A correlation in the Ising antiferromagnet in a field on a two-dimensional net with coordination 4 and 5

The infinite net has sites A, B, C and D in each cell (x,y). The bonds are A–B, A–C, A–C(1,−1), A–D(0,−1), B–C(1,0), B–D, B–D(1,0), B–D(0,−1), C–D and their translates, where a bare letter means cell 0. Each site has a spin + or −, and δᵢⱼ is 1 for equal spins and 0 otherwise, while uᵢ is 1 for + and 0 for −. The Boltzmann weight has a factor (2/3)^δᵢⱼ for each bond and (3/2)^uᵢ for each site. Up to a shift of the energy's zero, that is H = −ΣJσᵢσⱼ − hΣσᵢ with βJ = −0.203 and βh = 0.203. Bound ⟨δᵢⱼ⟩ on sites A and C(1,−1), averaged over the lattice's symmetries, in any periodic Gibbs state.

Bounds are rounded outwards (lower ones down, upper ones up), and the gaps between them come from the printed numbers.

Averaging over lattice symmetries keeps a state Gibbs. In a Gibbs state any finite set of free sites has Boltzmann probabilities given its boundary (the Dobrushin–Lanford–Ruelle equations), but the boundary's distribution is unknown. So any quantity's average lies between its least and greatest conditional mean, and terms that average to zero by symmetry may be added to it first. The tables give these conditional means, with one boundary state for each distinct row of means, and in each ⟨X⟩ is the wanted average.

Let site 0 = A be free, with the boundary 1 = B, 2 = C, 3 = C(1,−1), 4 = D(0,−1). Take X = (δ₀₂ + δ₀₃)/2, Y = u₀ and V = (u₂ + u₃)/2. By symmetry ⟨Y⟩ = ⟨V⟩.
boundary | odds +:− | X | Y | V | X + (1/14)(Y − V) | X + (1/7)(Y − V)
++++ | 8:27 | 8/35 | 8/35 | 1 | 17/98 | 0.118
+++− | 2:3 | 2/5 | 2/5 | 1 | 0.357 | 0.314
++−+ | 2:3 | 1/2 | 2/5 | 1/2 | 0.493 | 0.486
++−− | 3:2 | 1/2 | 3/5 | 1/2 | 0.507 | 0.514
+−−+ | 3:2 | 2/5 | 3/5 | 0 | 0.443 | 0.486
+−−− | 27:8 | 8/35 | 27/35 | 0 | 0.284 | 0.339
−++− | 3:2 | 3/5 | 3/5 | 1 | 0.571 | 19/35
−+−− | 27:8 | 1/2 | 27/35 | 1/2 | 0.519 | 0.539
−−−− | 243:32 | 32/275 | 243/275 | 0 | 0.179 | 0.243
X + (1/14)(Y − V) is least at ++++, so ⟨X⟩ ≥ 17/98. X + (1/7)(Y − V) is greatest at −++−, so ⟨X⟩ ≤ 19/35.

Let sites 0 = A and 1 = C be free, with the boundary 2 = B, 3 = C(1,−1), 4 = D(0,−1), 5 = A(−1,1), 6 = B(−1,0), 7 = D. Take X = δ₀₁, Y = (δ₀₆ + δ₁₄)/2 and V = (δ₂₃ + δ₅₇)/2. By symmetry ⟨Y⟩ = ⟨V⟩.
boundary | odds ++:+−:−+:−− | X | Y | V | X − (1/9)(Y − V) | X + (1/7)(Y − V)
++++++ | 16:54:54:81 | 97/205 | 14/41 | 1 | 0.546 | 0.379
+++++− | 8:12:27:18 | 2/5 | 11/26 | 1/2 | 0.409 | 0.389
++++−+ | 8:12:27:18 | 2/5 | 8/13 | 1 | 0.443 | 0.345
++++−− | 24:16:81:24 | 48/145 | 21/29 | 1/2 | 0.306 | 0.363
+++−+− | 24:16:81:24 | 48/145 | 1/2 | 1 | 0.387 | 0.260
+++−−− | 216:64:729:96 | 24/85 | 177/221 | 1 | 3028/9945 | 0.254
++−++− | 2:3:3:2 | 2/5 | 1/2 | 1/2 | 0.400 | 0.400
++−+−+ | 2:3:3:2 | 2/5 | 1/2 | 1 | 0.456 | 0.329
++−−+− | 18:12:27:8 | 2/5 | 5/13 | 1 | 0.468 | 0.312
++−−−− | 162:48:243:32 | 2/5 | 71/194 | 1 | 0.470 | 0.309
+−+++− | 2:3:3:2 | 2/5 | 1/2 | 0 | 0.344 | 0.471
+−++−− | 18:12:27:8 | 2/5 | 8/13 | 0 | 0.332 | 0.488
+−+−+− | 18:12:27:8 | 2/5 | 15/26 | 1/2 | 0.391 | 0.411
+−+−−− | 162:48:243:32 | 2/5 | 68/97 | 1/2 | 0.378 | 0.429
+−−+−− | 81:54:54:16 | 97/205 | 14/41 | 0 | 0.435 | 0.522
+−−−+− | 81:54:54:16 | 97/205 | 1/2 | 1/2 | 0.473 | 0.473
+−−−−− | 729:216:486:64 | 61/115 | 83/299 | 1/2 | 0.555 | 0.499
−−+−+− | 81:54:54:16 | 97/205 | 27/41 | 1 | 0.511 | 0.424
−−+−−− | 729:216:486:64 | 61/115 | 353/598 | 1 | 0.576 | 0.472
−−−−−− | 6561:1944:1944:256 | 0.63681 | 0.20551 | 1 | 0.725 | 0.52331
X − (1/9)(Y − V) is least at +++−−−, so ⟨X⟩ ≥ 3028/9945. X + (1/7)(Y − V) is greatest at −−−−−−, so ⟨X⟩ ≤ 0.5234.

Using every such identity gives a linear program for the boundary states' probabilities. Each row below adds one set of free sites, which replaces any that it contains. Gaps are relative to |⟨δᵢⱼ⟩ − 1/2|, the distance from random states, which is 0.0945 at the last row's midpoint.
region added | unknowns | ⟨δᵢⱼ⟩ ≥ | ⟨δᵢⱼ⟩ ≤ | gap | time
each single site | 30 | 0.245 | 0.512 | 283% | 0.01 s
A, C | 56 | 0.352 | 0.450 | 104% | 0.02 s
A, B | 100 | 0.359 | 0.447 | 93% | 0.03 s
D(0,−1), B | 172 | 0.361 | 0.447 | 91% | 0.05 s
A, B, C | 200 | 0.372 | 0.434 | 66% | 0.05 s
A, B, C(1,0) | 272 | 0.374 | 0.432 | 61% | 0.1 s
B(0,−1), D(0,−1), C(1,−1), A | 280 | 0.374 | 0.432 | 61% | 0.1 s
A, B, C, D, A(0,1) | 328 | 0.375 | 0.431 | 59% | 0.2 s
A, B, C, D, C(1,0), A(0,1) | 148 | 0.375 | 0.431 | 59% | 0.05 s
A, B, C, D, A(1,0), C(1,0), A(0,1) | 1,096 | 0.399 | 0.412 | 14% | 6 s

In row 9, the range is [0.347, 0.516] from one region and its own symmetries alone, [0.352, 0.469] with identities between single sites and [0.375, 0.432] with those between pairs. The largest shifts, in total variation, that each neighbour alone can cause in a site's distribution sum to as much as 5×5/26 ≈ 0.962, so Dobrushin's criterion proves the Gibbs state unique. With the weight (2/3)^(δᵢⱼ) changed to w^(δᵢⱼ), row 9 gives [0.134, 0.359] at w = 1/3, [0.259, 0.392] at w = 1/2, [0.446, 0.465] at w = 4/5 and [0.477, 0.485] at w = 7/8.